Ising model on the two-sublattice honeycomb lattice, with J₁, J₂, W₁, W₂ and h

The infinite two-sublattice honeycomb lattice consists of the integer points (x, y) with x − y ≡ 1 (type A) or 2 (type B) mod 3, with metric R² = x² + xy + y². Each site has a spin σ = ±1, and H = Σ J σᵢσⱼ + Σ W σᵢσⱼσₖ − Σ h σᵢ, counting each pair once, with couplings labelled by symmetry class. W₁ acts on every image of the triangle (1,0), (0,1), (0,2) (3/2 per site). W₂ acts on every image of the triangle (1,0), (2,0), (0,1) (3/2 per site).

class | R² | example | pairs per site
1 | 1 | (1,0) to (0,1), A–B | 3/2
2 | 3 | (1,0) to (0,2), A–A | 3/2

Bound the ground-state energy per site, E₀, for (J₁, J₂, W₁, W₂, h) = (6, 6, 1, 1, 12), (4, 1, 1, 1, 18) and (3, 2, 1, 1, 1).

With spatial averages M = ⟨σ⟩, C = ⟨σᵢσⱼ⟩ and T = ⟨σᵢσⱼσₖ⟩, the energy per site is E = (3/2)J₁C₁ + (3/2)J₂C₂ + (3/2)W₁T₁ + (3/2)W₂T₂ − (1/2)hM_A − (1/2)hM_B. An inequality that holds in every state of a small cluster can be averaged over all the cluster's symmetry images. That makes it a linear constraint on these moments in any configuration, periodic or not. Below, a, b, c, … are the values on a cluster's sites, in order, and brackets give the classes of their pairs. Each step adds a constraint that the last optimum violates, and minimizes E again. The steps were picked from a wider search, with the final certificate known.

For (6, 6, 1, 1, 12), E = −6M_A − 6M_B + 9C₁ + 9C₂ + (3/2)T₁ + (3/2)T₂. Term by term, E ≥ −33 at the moments (M_A, M_B, C₁, C₂, T₁, T₂) = (1, 1, −1, −1, −1, −1).
On the pair a (1,0), b (0,1) [types AB; in class 1], L₁ = ⟨(1−a)(1−b)⟩ = 1 − M_A − M_B + C₁ ≥ 0. It was −2 at the last optimum; now linear programming gives E ≥ −21 at (1, −1, −1, −1, −1, −1).
On the equilateral triangle a (1,0), b (−1,1), c (0,2) [types AAA; all pairs in class 2], ⟨(a+b+c)²⟩ = 3 + 6C₂ ≥ 1, as the sum is odd, so L₂ = 1 + 3C₂ ≥ 0. It was −2; now E ≥ −15 at (1, −1, −1, −1/3, −1, −1).
On (1,0), (0,1), (0,2) [types ABA; ab, bc in class 1; ac in 2], (a+b+c)² ≥ 1 gives L₃ = 1 + 2C₁ + C₂ ≥ 0. It was −4/3; now E ≥ −13 at (1, −1/3, −1/3, −1/3, −1, −1).
On the centred triangle a (1,0), b (−1,1), c (0,1), d (0,2) [types AABA; ac, bc, cd in 1; ab, ad, bd in 2], ⟨(a+b+c+d−1)²⟩ = 5 − 6M_A − 2M_B + 6C₁ + 6C₂ ≥ 1, so L₄ = 2 − 3M_A − M_B + 3C₁ + 3C₂ ≥ 0. It was −8/3, but (−1/3, 1, −1/3, −1/3, −1, −1) still reaches −13.
On (1,0), (2,0), (0,1) [types ABB], add these lines, whose means follow the arrows:
  −(b + c) → −2M_B
  −(ab + ac) → −2C₁
  2abc → 2T₂
Over 2³ states the least sum is −2, so L₅ = 1 − M_B − C₁ + T₂ ≥ 0. It was −2/3; now E ≥ −12 at (−1/3, 1, −1/3, −1/3, −1, −1/3).
On (1,0), (0,1), (0,2) [types ABA; ac in class 2; abc in T₁], ⟨(1−a)(1−b)(1+c) + (1+a)(1−b)(1−c)⟩ = 2 − 2M_B − 2C₂ + 2T₁, so L₆ = 1 − M_B − C₂ + T₁ ≥ 0. It was −2/3; now E ≥ −11 at (−1/3, 1, −1/3, −1/3, −1/3, −1/3).
The certificate is E + 11 = (3/4)L₂ + (9/4)L₃ + 2L₄ + (3/2)L₅ + (3/2)L₆ + (1 − M_B), in which no term is negative. From above, a search of periodic cells suggests σ = −1 only at (1,0), (0,2), with periods (3,0), (0,3) (6-site √3×√3 cell). Per cell 6 of 9 and 6 of 9 pairs are antiparallel, which matches the optimum, so E₀ = −11.
Relative to the ordering energy (a uniformly random configuration’s energy minus this one’s), 11, the gap went 200%, 91%, 36%, 18%, 18%, 9.1%, 0, and dropping one constraint reopens it to 14% (L₂), 27% (L₃), 18% (L₄), 9.1% (L₅) or 9.1% (L₆). For general couplings the multipliers are (6J₂ + 6W₁ − 3J₁ − 3W₂ − h)/12 on L₂, (3J₁ + 3W₂ − h)/4 on L₃, h/6 on L₄, 3W₂/2 on L₅, 3W₁/2 on L₆ and (2h − 9W₁ − 9W₂)/6 on (1 − M_B). Varying W₂ alone, the proof holds for 0 ≤ W₂ ≤ 5/3.

For (4, 1, 1, 1, 18), E = −9M_A − 9M_B + 6C₁ + (3/2)C₂ + (3/2)T₁ + (3/2)T₂. With L₁ to L₆, E ≥ −23/2 at (1, 1, 1, −1/3, −1/3, 1).
On (1,0), (0,2) [types AA; in class 2], L₇ = ⟨(1−a)(1−b)⟩ = 1 − 2M_A + C₂ ≥ 0. It was −4/3; now E ≥ −21/2 at (3/5, 1/5, −1/5, 1/5, −3/5, −1).
The certificate is E + 21/2 = (21/4)L₁ + (3/4)L₄ + (3/2)L₅ + (3/2)L₆ + (3/4)L₇. Take σ = −1 only at (1,0), with periods (3,0), (0,3) (6-site √3×√3 cell). Per cell 3 of 9 and 6 of 9 pairs are antiparallel, and the moments are (1/3, 1, 1/3, −1/3, −1/3, 1/3), so E₀ = −21/2.
Relative to the ordering energy, 21/2, the gap went 9.5%, 0, and dropping one constraint reopens it to 67% (L₁), 9.5% (L₄), 19% (L₅), 9.5% (L₆) or 9.5% (L₇). The simpler choice of σ = +1 everywhere has moments (1, 1, 1, 1, 1, 1), so the certificate's nonzero term is L₄ = 4, and it lies (3/4)·4 = 3 above the lower bound.

For (3, 2, 1, 1, 1), E = −(1/2)M_A − (1/2)M_B + (9/2)C₁ + 3C₂ + (3/2)T₁ + (3/2)T₂. With L₁ to L₇, E ≥ −101/18 at (−1/9, 1/3, −1/3, −1/3, −1, −1).
On (1,0), (0,1), (0,2) [types ABA; ab, bc in 1; ac in 2; abc in T₁], L₈ = ⟨(1+a)(1+b)(1+c)⟩ = 1 + 2M_A + M_B + 2C₁ + C₂ + T₁ ≥ 0. It was −8/9; now E ≥ −19/4 at (0, 1/2, −1/2, 0, −1/2, −1).
On the centred triangle a (1,−1), b (1,0), c (2,0), d (0,1) [types BABB], add:
  −b → −M_A
  abc + abd + bcd → 3T₂
Over 2⁴ states the least sum is −2, so L₉ = 2 − M_A + 3T₂ ≥ 0. It was −1; now E ≥ −61/14 at (−1/7, 5/7, −3/7, −1/7, −3/7, −5/7).
The certificate is E + 61/14 = (9/28)L₁ + (5/7)L₄ + (9/28)L₅ + (9/28)L₆ + (33/28)L₈ + (11/28)L₉. Take σ = −1 only where 4x − y ≡ 1, 4, 7, 14, 16 mod 21 (14-site √7×√7 cell). Per cell 15 of 21 and 12 of 21 pairs are antiparallel, which matches the optimum, so E₀ = −61/14.
Relative to the ordering energy, 61/14, the gap went 29%, 9.0%, 0, and dropping one constraint reopens it to 19% (L₄), 3.3% (L₅), 4.1% (L₆), 19% (L₈) or 9.0% (L₉). Dropping just L₁ costs nothing. As M_B = 5/7 − (9/14)L₁ + (1/14)L₄ − (9/14)L₅ + (3/28)L₆ − (3/28)L₈ + (3/14)L₉, any configuration within ε of E₀ has 5/7 − 2ε ≤ M_B ≤ 5/7 + (6/11)ε.

The searches whose results were kept took 0.7 s.